Building a superpotential for a spiked oscillator, one function at a time

In the continuum in three dimensions, H = −∇² + V(r) (ħ = 1, mass ½), with V(r) = r² + 1/r^(3/2). Bound the lowest level E with ℓ = 0 and with ℓ = 1 by factorizing H. Errors are relative to the kinetic energy.

Bounds are rounded outwards (lower ones down, upper ones up). Errors come from the printed numbers, unless stated otherwise.

For ℓ = 0 and any φ(r), let A = d/dr − 1/r + φ. On reduced radial functions H = A†A + L, where L = V + φ′ + 2φ/r − φ², so E ≥ inf L (Barta), as A†A ≥ 0. If the solution of Au = 0 has a finite norm and energy, it gives the upper bound ⟨L⟩. Maximizing inf L is a convex problem. Of 33 candidate terms, each step adds the one that does best and can be rounded and proved in interval arithmetic, with near ties going to the shorter formula. A few of the others, picked by rank, are compared with it, using unrounded and uncertified optima. The tables give each step's bounds, L at a few radii, and the time to round and prove the lower bound. Errors are measured from the middle of the node count's interval.

1. Alone, r leaves an error of 39%. Using r/√(25 + r²) instead would make it 1.1 times as large, and using r/(25 + r²) instead would make it 1.2 times as large. With φ = 0.8r, L = 1/r^(3/2) + 2.4 + 0.36r² ≥ 3.67, tightest at r ≈ 1.2. Here u = r exp(−0.4r²).
2. Adding 1/(0.5 + r) removes 92% of the error. That gain would be 99.6% as large with e^(−r), 48% with a constant and 9.2% with 1/r^(3/4). With φ = r − 0.61/(0.5 + r), L = 1/r^(3/2) + 3 − 1.22/(r(0.5 + r)) + 1.22r/(0.5 + r) + 0.2379/(0.5 + r)² ≥ 4.105, tightest at r ≈ 1.1. Here u = r (0.5 + r)^(0.61) exp(−0.5r²).
3. Adding 1/(1 + r) removes 65% of the error. That gain would be 96% as large with r/(1 + r²), 85% with √(5 + r) and 10% with 1/r^(3/4). With φ = 0.993r − 1/(0.5 + r) + 0.498/(1 + r), L = 1/r^(3/2) + 2.979 + 0.013951r² − 2/(r(0.5 + r)) + 1.986r/(0.5 + r) + 0.996/(r(1 + r)) − 0.989028r/(1 + r) + 0.996/((1 + r)(0.5 + r)) − 0.746004/(1 + r)² ≥ 4.129, tightest at r ≈ 0.61 and 1.5.
4. Adding e^(−2r) removes 57% of the error. That gain would be 97% as large with r/(0.25 + r²). With φ = 0.989r − 2/(0.5 + r) + 1.697/(1 + r) + 0.49e^(−2r), φ′ = 0.989 + 8/(1 + 2r)² − 1.697/(1 + r)² − 0.98e^(−2r) and L ≥ 4.1364, tightest at r ≈ 1.1 and 1.9.

A validated node count gives 4.141892 < E < 4.141893, with a kinetic energy near 1.22.
step | lower | error | upper | error | L(0.3) | L(0.8) | L(1.3) | L(1.8) | L(3) | time
1 | 3.67 | 39% | 4.25 | 8.9% | 8.52 | 4.03 | 3.68 | 3.98 | 5.83 | 9 ms
2 | 4.105 | 3.0% | 4.1447 | 0.23% | 4.832 | 4.116 | 4.108 | 4.119 | 4.141 | 20 ms
3 | 4.129 | 1.1% | 4.14273 | 0.069% | 4.319 | 4.132 | 4.131 | 4.131 | 4.175 | 60 ms
4 | 4.1364 | 0.45% | 4.14223 | 0.028% | 4.1589 | 4.1378 | 4.1368 | 4.1368 | 4.1587 | 0.1 s

Refitting without one term multiplies the final unrounded error by 180 (r), 4.0 (1/(0.5 + r)), 3.0 (1/(1 + r)) and 2.4 (e^(−2r)). At step 4 the dual optimum (uncertified), the lowest-energy distribution that these terms can't rule out, puts probabilities 0.063, 0.632 and 0.305 at r ≈ 0.368, 1.06 and 2.00. Its ⟨r⟩ ≈ 1.30 and ⟨V⟩ ≈ 2.91 compare with the true 1.31 and 2.92.

For ℓ = 1, L = V + φ′ + 4φ/r − φ².

1. Alone, r leaves an error of 7.8%. Using r/√(25 + r²) instead would make it 1.5 times as large, and using r/(25 + r²) instead would make it 2.1 times as large. With φ = 0.93r, L = 1/r^(3/2) + 4.65 + 0.1351r² ≥ 5.48, tightest at r ≈ 1.6. Here u = r² exp(−0.465r²).
2. Adding 1/(0.5 + r) removes 99% of the error. That gain would be 97% as large with r/(0.25 + r²). With φ = 0.9999r − 0.3323/(0.5 + r), L = 1/r^(3/2) + 4.9995 + 0.00019999r² − 1.3292/(r(0.5 + r)) + 0.66453354r/(0.5 + r) + 0.22187671/(0.5 + r)² ≥ 5.6547, tightest at r ≈ 1.2 and 2.9. Here u = r² (0.5 + r)^(0.3323) exp(−0.49995r²).
3. Adding r/(1 + r²) removes 38% of the error. That gain would be 86% as large with 1/(1 + r). With φ = 0.9993r − 0.345/(0.5 + r) + 0.0146r/(1 + r²), L = 1/r^(3/2) + 4.9965 + 0.00139951r² − 1.38/(r(0.5 + r)) + 0.689517r/(0.5 + r) + 0.073/(1 + r²) − 0.02917956r²/(1 + r²) + 0.225975/(0.5 + r)² + 0.010074r/((0.5 + r)(1 + r²)) − 0.02941316r²/(1 + r²)² ≥ 5.6555, tightest at r ≈ 1.9.

A validated node count gives 5.65682800 < E < 5.65682801, with a kinetic energy near 2.28.
step | lower | error | upper | error | L(0.5) | L(1.1) | L(1.6) | L(2.1) | L(3) | time
1 | 5.48 | 7.8% | 5.668 | 0.49% | 7.51 | 5.68 | 5.49 | 5.57 | 6.06 | 20 ms
2 | 5.6547 | 0.093% | 5.656846 | 0.00079% | 5.7237 | 5.6548 | 5.6551 | 5.6551 | 5.6549 | 60 ms
3 | 5.6555 | 0.058% | 5.6568365 | 0.00037% | 5.6879 | 5.6561 | 5.6558 | 5.6557 | 5.6588 | 0.1 s

At step 3 the dual optimum (uncertified), the lowest-energy distribution that these terms can't rule out, puts probabilities 0.2914 and 0.7086 at r ≈ 0.8832 and 1.887. Its ⟨r⟩ ≈ 1.59 and ⟨V⟩ ≈ 3.37 compare with the true 1.58 and 3.38.

These factorizations alone put the excitation energy between 1.5132 and 1.5205.